Saturation field of competing exchange on the bilayer ruby lattice, J = (1, 1, −1)

Spins 1/2 sit on the infinite bilayer ruby lattice. Its 2D cell has twelve sites (A1 to A12), and A4(0,1) is A4 shifted by (0,1) cells. Each cell's 30 bonds form three symmetry classes:
class 1, J₁ = 1: A1–A3, A1–A9, A2–A4, A2–A5, A3–A9, A4–A5, A6–A8, A6–A12, A7–A10, A7–A11, A8–A12, A10–A11 (in a layer, making triangles)
class 2, J₂ = 1: A1–A2, A1–A4(0,1), A2–A9(−1,0), A3–A4(1,0), A3–A5, A5–A9(0,−1), A6–A10(1,0), A6–A11, A7–A8, A7–A12(−1,0), A8–A10(0,1), A11–A12(0,−1) (in a layer, making hexagons)
class 3, J₃ = −1: A1–A8, A2–A7, A3–A6, A4–A10, A5–A11, A9–A12 (rungs, making dimers)
H = Σ J Sᵢ·Sⱼ − h Σ Sᶻᵢ counts each bond once, with ħ = 1. Bound h*, the least h at which the fully polarized state is a ground state.

Bounds are rounded outwards (lower ones down, upper ones up), and a tiny safety margin can shift even round values. Gaps come from the printed bounds.

Let p₁, p₂, p₃ average the singlet projector Π = 1/4 − S·S by class, and n average ν = 1/2 − Sᶻ. A cell's energy exceeds the polarized state's by −12p₁ − 12p₂ + 6p₃ + 12hn. Since 0 ≤ Πᵢⱼ ≤ νᵢ + νⱼ, and the antiferromagnetic couplings sum to 4 at A1, h* ≤ 4.

Give a magnon, or one flipped spin, the amplitudes u = −2, 3, 3, −2, −2, 3, 3, −2, −2, −2, −2, −2 on A1, A2, A3, A4, A5, A6, A7, A8, A9, A10, A11, A12, changing sign with each step along the second axis. A bond's Π is then (Δu)²/2, and by class Σ(Δu)² is 8 × 5² = 200, 4 × 4² + 8 × 5² = 264 and 0. So h* ≥ (200 + 264)/(2 × 68) = 58/17 > 3.411.

This optimized state lies below the polarized one for h under its entry, by interval arithmetic.
state | h* ≥
one magnon, with Bloch phases (120°, −120°) per cell | 3.499
A search for compact bound states of two, three or four magnons found none that beats one magnon.

Spread the coefficients of −12p₁ − 12p₂ + 6p₃ + 12hn over a cluster to make an operator W, perhaps with added terms whose weights cancel over equivalent places. If W ≥ 0, then summing its symmetry copies shows that no state lies below the polarized one, so h* ≤ h. Here is one of 12 clusters tried with tuned weights, the best trade-off of bound and simplicity in its size range:
I, a class-1 bond with four of its seven neighbours and one further site: A1, A3, A6, A8, A12, A4(1,0), A4(0,1)
The table has the best h at which a search by Newton's method certified each, to 0.001, with the number of free weights in brackets.
cluster | sites | equal weights | tuned weights | added pair terms | added three-site terms | gap relative to 3.499 | seconds
I | 7 | 4.193 | 3.501 (5) | 3.501 (11) | 3.501 (24) | 0.057% | 0.7

At h = 3.51, number the sites of I from 1 to 7 and share out these weights evenly:
Π, class 1, total −12: 0 over 1–2; −4 over 3–4; −8 over 3–5, 4–5
Π, class 2, total −12: −12 over 1–7, 2–6
Π, class 3, total 6: 6 over 1–4, 2–3
ν, total 42.12: 12 over 1, 2; 12.12 over 3, 4; 6 over 5; 12 over 6, 7
With 1 to 6 flipped spins, W's lowest levels are 0.012, 0.29, 1.1, 7.2, 18, 30, and no other sector of flipped spins goes below the least of them. Interval Cholesky factorization proves W ≥ 0.011 outside the polarized state, where it vanishes, so h* ≤ 3.51. The table's 3.501 comes from a separate certificate at that h, with the weights tuned to seven decimals.

The best upper bound is the table's entry for I with tuned weights, whose certificate isn't printed. So 3.499 ≤ h* ≤ 3.501. The two sides are only 0.002 apart.